An angle-dependent inverse-square term in three dimensions

(a) In polar coordinates in three dimensions, let K = −∇² + r² + V(θ)/r² with V = cos²θ − 2 cos³θ (ħ²/2m = 1). Decide whether K is bounded below, and if so enclose its lowest energy E₀.
(b) As in (a), with V = 4 cos²θ − 2 cos³θ.
(c) As in (a), with V = 6 cos²θ − 2 cos³θ.

Bounds are rounded outwards (lower ones down, upper ones up). Gaps and percentages come from the rounded numbers as printed.

(a) Let Λ be the lowest level of the angular operator H = L² + V. The radial problem has Λ/r², so by Hardy's inequality K is bounded below if Λ > −1/4, and not if Λ < −1/4. The ground state of H has no node, so work among functions of θ alone. The angular Laplacian is Δψ = ψ″ + ψ′ cot θ, with weight sin θ. With c = cos θ ∈ [−1, 1], V = c² − 2c³.

For real W(θ), integrating ‖ψ′ + Wψ‖² by parts gives H = A†A + U, with A = d/dθ + W and U = V + div W − W², where div W = W′ + W cot θ. As A†A ≥ 0, Λ ≥ inf U, and a number lies under U if the difference can be written with no negative term. With W = (bc² + a) sin θ, U = b²c⁶ + (2ab − b²)c⁴ + (4b − 2)c³ + (a² − 2ab + 1)c² + (2a − 2b)c − a², and inf U is largest near a = 0.198 and b = 0.278. For W = (c²/4 + 1/4) sin θ,
  div W = c³ and W² = −c⁶/16 − c⁴/16 + c²/16 + 1/16
  U = c⁶/16 + c⁴/16 − c³ + 15c²/16 − 1/16
  U + 1/16 = c⁶/16 + c⁴/16 − c³ + 15c²/16 = c²(1 − c)[(1 − c)[(1/16)(c + 1)² + 3/16] + 5/8] + c²/16 ≥ 0
so Λ ≥ −1/16 > −0.063.

Take ψ = 1 + c/2, so that ψ′ = −(1/2) sin θ. Averaging over the normalized measure, ⟨cⁿ⁺²⟩/⟨cⁿ⟩ = (n + 1)/(n + 3) and odd moments vanish, so ⟨c²⟩ = 1/3 and ⟨c⁴⟩ = 1/5. Then
  norm = ⟨c²/4 + c + 1⟩ = 1/12 + 1 = 13/12
  kinetic = ⟨−c²/4 + 1/4⟩ = −1/12 + 1/4 = 1/6
  potential = ⟨−c⁵/2 − 7c⁴/4 − c³ + c²⟩ = −7/20 + 1/3 = −1/60
and Λ ≤ (1/6 − 1/60)/(13/12) = 9/65 < 0.139.

So K is bounded below. Its Friedrichs extension has E₀ = 2(1 + √(Λ + 1/4)), which increases with Λ: E₀ ≥ 2(1 + √(3/16)) = 2 + √3/2 > 2.866 and E₀ ≤ 2(1 + √(101/260)) = 2 + √6565/65 < 3.247.

So 2.866 ≤ E₀ ≤ 3.247, a gap of 12% of E₀ itself. Numerically (uncertified) E₀ ≈ 3.2391. On the same scale the lower bound misses it by 12%, and the upper by 0.24%.

(b) With c = cos θ ∈ [−1, 1], V = 4c² − 2c³.

With W = (kc² + bc + a) sin θ, U = k²c⁶ + 2bkc⁵ + (2ak + b² − k²)c⁴ + (2ab − 2bk + 4k − 2)c³ + (a² − 2ak − b² + 3b + 4)c² + (−2ab + 2a − 2k)c − a² − b, and inf U is largest near a = 0.199, b = −1.05 and k = 0.392. For W = (2c²/5 − 31c/30 + 1/5) sin θ,
  div W = 8c³/5 − 31c²/10 − 2c/5 + 31/30 and W² = −4c⁶/25 + 62c⁵/75 − 961c⁴/900 − 31c³/75 + 1069c²/900 − 31c/75 + 1/25
  U = 4c⁶/25 − 62c⁵/75 + 961c⁴/900 + c³/75 − 259c²/900 + c/75 + 149/150
  U − 29/30 = (c + 1/3)²[(c − 1/2)²[(1 − c)(46/75 − 4c/25) + 278/4275] + (343/1900)(c − 22/63)²] + (98/18225 − 43c/12150) ≥ 0
so Λ ≥ 29/30 > 0.9666.

Take ψ = 1 + c/4 − 5c²/12, so that ψ′ = (5c/6 − 1/4) sin θ. Averaging over the normalized measure, ⟨cⁿ⁺²⟩/⟨cⁿ⟩ = (n + 1)/(n + 3) and odd moments vanish, so ⟨c²⟩ = 1/3, ⟨c⁴⟩ = 1/5 and ⟨c⁶⟩ = 1/7. Then
  norm = ⟨25c⁴/144 − 5c³/24 − 37c²/48 + c/2 + 1⟩ = 5/144 − 37/144 + 1 = 7/9
  kinetic = ⟨−25c⁴/36 + 5c³/12 + 91c²/144 − 5c/12 + 1/16⟩ = −5/36 + 91/432 + 1/16 = 29/216
  potential = ⟨−25c⁷/72 + 10c⁶/9 + 17c⁵/24 − 49c⁴/12 + 4c²⟩ = 10/63 − 49/60 + 4/3 = 851/1260
and Λ ≤ (29/216 + 851/1260)/(7/9) = 6121/5880 < 1.0410.

So K is bounded below. Its Friedrichs extension has E₀ = 2(1 + √(Λ + 1/4)), which increases with Λ: E₀ ≥ 2(1 + √(73/60)) = 2 + √1095/15 > 4.2060 and E₀ ≤ 2(1 + √(7591/5880)) = 2 + √227730/210 < 4.2725.

So 4.2060 ≤ E₀ ≤ 4.2725, a gap of 1.6% of E₀ itself. Numerically (uncertified) E₀ ≈ 4.27076. On the same scale the lower bound misses it by 1.5%, and the upper by 0.041%.

(c) With c = cos θ ∈ [−1, 1], V = 6c² − 2c³.

With W = (kc² + bc + a) sin θ, U = k²c⁶ + 2bkc⁵ + (2ak + b² − k²)c⁴ + (2ab − 2bk + 4k − 2)c³ + (a² − 2ak − b² + 3b + 6)c² + (−2ab + 2a − 2k)c − a² − b, and inf U is largest near a = 0.142, b = −1.49 and k = 0.324. For W = (c²/4 − 23c/16 + 1/8) sin θ,
  div W = c³ − 69c²/16 − c/4 + 23/16 and W² = −c⁶/16 + 23c⁵/32 − 529c⁴/256 − 23c³/64 + 541c²/256 − 23c/64 + 1/64
  U = c⁶/16 − 23c⁵/32 + 529c⁴/256 − 41c³/64 − 109c²/256 + 7c/64 + 91/64
  U − 11/8 = (c − 1/2)²[(c + 1/4)²[(1 − c)(5/8 − c/16) + 231/320] + (31/80)(c + 23/62)²] + (3/496)(c + 23/16)² ≥ 0
so Λ ≥ 11/8 = 1.375.

Take ψ = 1 + c/5 − 3c²/5, so that ψ′ = (6c/5 − 1/5) sin θ. Averaging over the normalized measure, ⟨cⁿ⁺²⟩/⟨cⁿ⟩ = (n + 1)/(n + 3) and odd moments vanish, so ⟨c²⟩ = 1/3, ⟨c⁴⟩ = 1/5 and ⟨c⁶⟩ = 1/7. Then
  norm = ⟨9c⁴/25 − 6c³/25 − 29c²/25 + 2c/5 + 1⟩ = 9/125 − 29/75 + 1 = 257/375
  kinetic = ⟨−36c⁴/25 + 12c³/25 + 7c²/5 − 12c/25 + 1/25⟩ = −36/125 + 7/15 + 1/25 = 82/375
  potential = ⟨−18c⁷/25 + 66c⁶/25 + 22c⁵/25 − 194c⁴/25 + 2c³/5 + 6c²⟩ = 66/175 − 194/125 + 2 = 722/875
and Λ ≤ (82/375 + 722/875)/(257/375) = 2740/1799 < 1.5231.

So K is bounded below. Its Friedrichs extension has E₀ = 2(1 + √(Λ + 1/4)), which increases with Λ: E₀ ≥ 2(1 + √(13/8)) = 2 + √26/2 > 4.5495 and E₀ ≤ 2(1 + √(12759/7196)) < 4.6632.

So 4.5495 ≤ E₀ ≤ 4.6632, a gap of 2.4% of E₀ itself. Numerically (uncertified) E₀ ≈ 4.65680. On the same scale the lower bound misses it by 2.3%, and the upper by 0.14%.